Eight neutrons in the 0j15/2 shell with a schematic force: bounds on the lowest I = 1 level

Eight neutrons occupy one j = 15/2 orbit, a finite basis of 16 states. In MeV,
H = −n₀ + n₂ − 3 n₆ + n₈ + 3 n₁₀ − 3 n₁₂ + 3 n₁₄,
where n_J counts the pairs of angular momentum J = 0, 2, …, 14. Bound E, the lowest of the four levels with total spin I = 1.

Bounds are rounded outwards (lower ones down, upper ones up), and the certificate's collected terms down. Gaps and percentages come from the printed numbers.

⟨H⟩ depends only on the mean n_J ≥ 0, so minimizing it under any conditions that every state obeys bounds E from below. There are 8·7/2 = 28 pairs, so E ≥ 28·(−3) = −84. Written as a sum over pairs, I² fixes X = 6 n₂ + 20 n₄ + 42 n₆ + 72 n₈ + 110 n₁₀ + 156 n₁₂ + 210 n₁₄ at I(I + 1) + 8·6·j(j + 1) = 2 + 3060 = 3062. These sum rules still give −84.00, at n₆ = 653/57 and n₁₂ = 943/57.

The square of the rank-k multipole operator (k = 2, …, 15) can't be negative. Recoupled into pairs, it is G_k = 8 + 2 Σ R_k(J) n_J ≥ 0, with R_k(J) = −16{15/2 15/2 J; 15/2 15/2 k} (a 6j symbol). With v particles unpaired (the seniority), the quasi-spin Casimir gives n₀ = (8 − v)(10 − v)/32. The levels divide into 2 with v = 6 and 2 with v = 8, so n₀ ≤ 1/4.

Of these 15 inequalities the minimum violates five. Each step imposes the violated one that raises the bound most. Only the closest runners-up are named, and bounds come from the unrounded minima.
1. G₉ ≈ 8 − 2 n₀ + 0.7563 n₂ − 0.2382 n₄ − 0.0643 n₆ + 0.1801 n₈ − 0.0682 n₁₀ − 0.5947 n₁₂ − 0.0539 n₁₄ is −2.58 there. Imposing G₉ ≥ 0 gives E ≥ −68.23, at n₂ ≈ 3.94, n₆ ≈ 6.27 and n₁₂ ≈ 17.79. In its place, G₇ (which was −6.7) would give −69.70, G₂ (which was −2.3) would give −80.28 and G₁₀ (which was −3.8) would give −81.17.
2. G₇ ≈ 8 − 2 n₀ + 0.0706 n₂ + 0.7365 n₄ − 0.6279 n₆ + 0.0953 n₈ + 0.3192 n₁₀ − 0.4519 n₁₂ − 0.3395 n₁₄ is −3.70 there. Imposing G₇ ≥ 0 gives E ≥ −58.13, at n₂ ≈ 4.85, n₄ ≈ 2.15, n₆ ≈ 2.50 and n₁₂ ≈ 18.49. In its place, G₁₀ (which was −5.0) would give −61.89, G₃ (which was −6.3) would give −66.21 and G₈ (which was −3.0) would give −67.11.
3. G₈ = 8 + (965770 n₀ − 215878 n₂ − 150190 n₄ + 305762 n₆ − 313158 n₈ + 293930 n₁₀ − 359086 n₁₂ − 72670 n₁₄)/482885 is −7.0 there. Imposing G₈ ≥ 0 gives E ≥ −48.62, at n₂ ≈ 2.80, n₄ ≈ 1.19, n₆ ≈ 4.96, n₁₀ ≈ 3.43 and n₁₂ ≈ 15.61. In its place, G₃ (which was −11) would give −53.47.
4. G₁₀ = 8 + (1560090 n₀ − 747270 n₂ + 527850 n₄ − 449190 n₆ + 474810 n₈ − 515014 n₁₀ − 244902 n₁₂ − 12054 n₁₄)/780045 is −3.9 there. Imposing G₁₀ ≥ 0 gives E ≥ −46.96, at n₂ ≈ 1.89, n₄ ≈ 3.18, n₆ ≈ 5.99, n₁₀ ≈ 0.870, n₁₂ ≈ 13.61 and n₁₄ ≈ 2.46. In its place, G₃ (which was −3.1) would give −47.60.
5. G₃ = 8 − (881790 n₀ + 642694 n₂ + 194470 n₄ − 236642 n₆ − 400722 n₈ − 164970 n₁₀ + 294294 n₁₂ + 248430 n₁₄)/440895 is −3.1 there. Imposing G₃ ≥ 0 gives E ≥ −46.66, at n₂ ≈ 1.450, n₄ ≈ 2.157, n₆ ≈ 5.828, n₈ ≈ 1.445, n₁₀ ≈ 1.830, n₁₂ ≈ 13.904 and n₁₄ ≈ 1.386.
Now all 15 hold. For a certificate, subtract the conditions with rounded multipliers, collect terms, and give all 28 pairs the lowest coefficient:
H ≥ H − 5.148 G₉ − 4.007 G₇ − 1.338 G₈ − 0.4261 G₁₀ − 0.09625 G₃ − 0.03397 (X − 3062)
≥ 15.8933 + 13.9743 n₀ − 2.2335 n₂ − 2.2341 n₄ − 2.2334 n₆ − 2.2338 n₈ − 2.2338 n₁₀ − 2.2341 n₁₂ − 2.2338 n₁₄
≥ 15.8933 − 28·2.2341 ≥ −46.67. The unrounded certificate, which isn't printed, proves the stronger −46.66.
Leaving out one group at a time, the linear program falls to −74.12 without the odd-rank G_k and to −53.47 without the even-rank G_k, and can spare seniority.

Trial states in this sector bound E from above. One of greatest G₂, with n_J ≈ 0, 1.86, 2.45, 3.52, 4.57, 4.97, 4.71, 5.92, gives E ≤ 14.41. The best I = 1 vector in 519 determinants (0.2 s), with n_J ≈ 0.25, 1.29, 2.27, 4.07, 4.90, 3.64, 6.43, 5.15, gives E ≤ 0.79. The best vector's excess of 47.46 MeV over −46.67 comes from the certificate's terms (multiplier times value in the unrounded state), led by 5.148·4.20 for G₉ (46%), 4.007·3.68 for G₇ (31%), 1.338·3.28 for G₈ (9%), 16.2084·0.250 for n₀ (9%) and 0.4261·4.94 for G₁₀ (4%).

For O of the form a†a†a† (T1) or a†a†a (T2), the three-body terms of O†O + OO† ≥ 0 cancel, which leaves 40 matrix conditions on the n_J, of size ≤ 8. Step 5 violates 26, above all T2 at rank 1/2. That one implies −107 n₀ + 11 n₂ + 78 n₄ − 21 n₆ + 66 n₈ + 67 n₁₀ − 47 n₁₂ − 18 n₁₄ ≥ 0, where step 5 has −399, and this cut alone gives −31.89. With all 40, a minimum (uncertified) has n_J ≈ 0.002, 0.70, 3.07, 4.87, 2.60, 3.56, 10.37, 2.83.
conditions | E ≥ | gap | time
sum rules | −84.00 | 678% | <1 ms
linear program | −46.66 | 379% | 2 ms
+ T1 | −26.86 | 221% | 20 ms
+ T2 | −23.25 | 192% | 60 ms
Gaps to the upper bound are shares of the 12.51 MeV of binding below 13.30, the mean energy of all states. So −23.25 ≤ E ≤ 0.79 MeV, with the lower bound from the T2 row, whose own certificate isn't printed.

Nearby spins have these numbers of levels, two lower bounds and upper bound.
I | levels | linear program | + T1, T2 | E ≤
0 | 7 | −46.73 | −23.26 | −10.24
1 | 4 | −46.66 | −23.25 | 0.79
2 | 16 | −46.52 | −23.22 | −8.32
3 | 13 | −46.32 | −23.16 | −4.93
4 | 25 | −46.05 | −22.90 | −17.94
5 | 21 | −45.71 | −22.48 | −10.45
6 | 31 | −45.30 | −21.98 | −11.06
7 | 26 | −44.82 | −21.40 | −6.43
The ground state lies at or below −17.94. Run on all 32 possible spins, listed or not, the linear program leaves I ≤ 27 for it, the least bound among the rest being −16.51 at I = 28. Adding T1 and T2 leaves I ≤ 11, the least bound among the rest being −17.25 at I = 12.